Bottom of the lowest band, from local energies, in a simple cubic lattice with space group Pm3̄m

A particle in the infinite continuum has H = −∇² + V, where

V = 0.1 C₁ − 0.3 C₂
C₁ = cos x + cos y + cos z
C₂ = cos x cos y cos z

Lengths are in units of a/2π and energies of (2πħ/a)²/2m, for a cube of side a. Reciprocal vectors G = (h, j, l) have integer entries, and |G|² = h² + j² + l². Bound the least energy E₀, which is measured from V's mean. “+ cyclic” adds the two images, under x → y → z → x, of all the terms before it in its sum.

Bounds are rounded outwards (lower ones down, upper ones up). Percentages come from the printed numbers.

Term by term V ≥ −(0.1×3 + 0.3×1) = −0.6, and subdividing the cell proves V ≥ v = −0.401. To improve on E₀ ≥ −0.401, write H = (∇ + ∇S)†·(∇ + ∇S) + ε, with S real and periodic. Here ε = V + ∇²S − |∇S|² is the local energy of exp(−S). The first term is nonnegative and annihilates exp(−S), so min ε ≤ E₀ ≤ max ε (Barta).

Build S from C₁ and C₂. Each symmetrized wave C below has −∇²C = tC, so its coefficient in ∇Cᵢ·∇Cⱼ is that in CᵢCⱼ times (tᵢ + tⱼ − t)/2.

wave | t | size at most
C₁ | 1 | 3
C₂ | 3 | 1
C₃ = cos(x + y) + cos(x − y) + cyclic | 2 | 6
C₄ = cos 2x + cos 2y + cos 2z | 4 | 3
C₅ = cos 2x cos y cos z + cyclic | 6 | 3
C₆ = cos(2x + 2y) + cos(2x − 2y) + cyclic | 8 | 6
C₇ = cos 2x cos 2y cos 2z | 12 | 1

C₁² = 3/2 + C₃ + (1/2) C₄, so |∇C₁|² = 3/2 − (1/2) C₄
C₁C₂ = (1/4) C₃ + (1/2) C₅, so ∇C₁·∇C₂ = (1/4) C₃ − (1/2) C₅
C₂² = 1/8 + (1/8) C₄ + (1/16) C₆ + (1/8) C₇, so |∇C₂|² = 3/8 + (1/8) C₄ − (1/16) C₆ − (3/8) C₇

For S = s₁C₁ + s₂C₂, ε has mean −1.5 s₁² − 0.375 s₂², and its terms include C₁ times 0.1 − s₁ and C₂ times −0.3 − 3 s₂.

The coefficients 0.1 and −0.1 would make ∇²S cancel V. Taking just that, S = 0.1 C₁ − 0.1 C₂ gives
ε = −0.01875 + 0.005 C₃ + 0.00375 C₄ − 0.01 C₅ + 0.000625 C₆ + 0.00375 C₇.
The waves add up to at most 0.07875 in size, so E₀ ≥ −0.0975.

Tuned for the true minimum, S = 0.088 C₁ − 0.1 C₂ gives
ε = −0.015366 + 0.012 C₁ + 0.0044 C₃ + 0.002622 C₄ − 0.0088 C₅ + 0.000625 C₆ + 0.00375 C₇.
At (π, π, π), ε ≈ −0.0360, and subdivision proves −0.0364 ≤ ε ≤ 0.037 everywhere.

Since min ε is concave in S, it can be maximized numerically, and then proved by subdivision. The listed waves join S in order of their terms' sizes in the last ε above. The shortfall is measured from the upper end of −0.018509 ≤ E₀ ≤ −0.018508, which Ritz's method and a Schur complement give in 907 fully symmetric functions (the ground state is positive, so it has that symmetry).

waves in S | rounded coefficients of C₁, C₂ | E₀ ≥ | relative shortfall | time
C₁ and C₂ | 0.088, −0.10 | −0.0364 | 97% | 71 ms
+ C₃, C₅ | 0.094, −0.094 | −0.0274 | 48% | 2.1 s
+ C₄, C₆, C₇ | 0.098, −0.10 | −0.0201 | 8.6% | 0.4 s
+ 7 more from the previous row's ε | 0.099, −0.099 | −0.01862 | 0.61% | 0.7 s

Add one wave to C₁ and C₂ and optimize again. C₃ with a rounded coefficient of 0.0024 gives E₀ ≥ −0.0290 (removing 41% of the shortfall), C₄ with −0.00053 gives −0.0341 (13%), C₅ with −0.0016 gives −0.0279 (48%), C₆ with 0.00016 gives −0.0346 (10%) and C₇ with 0.00036 gives −0.0328 (20%).

Second-order perturbation theory gives −0.1²×(3/2)/1 − 0.3²×(1/8)/3 ≈ −0.01875, which is provably too low, by about 1.3% of |E₀|.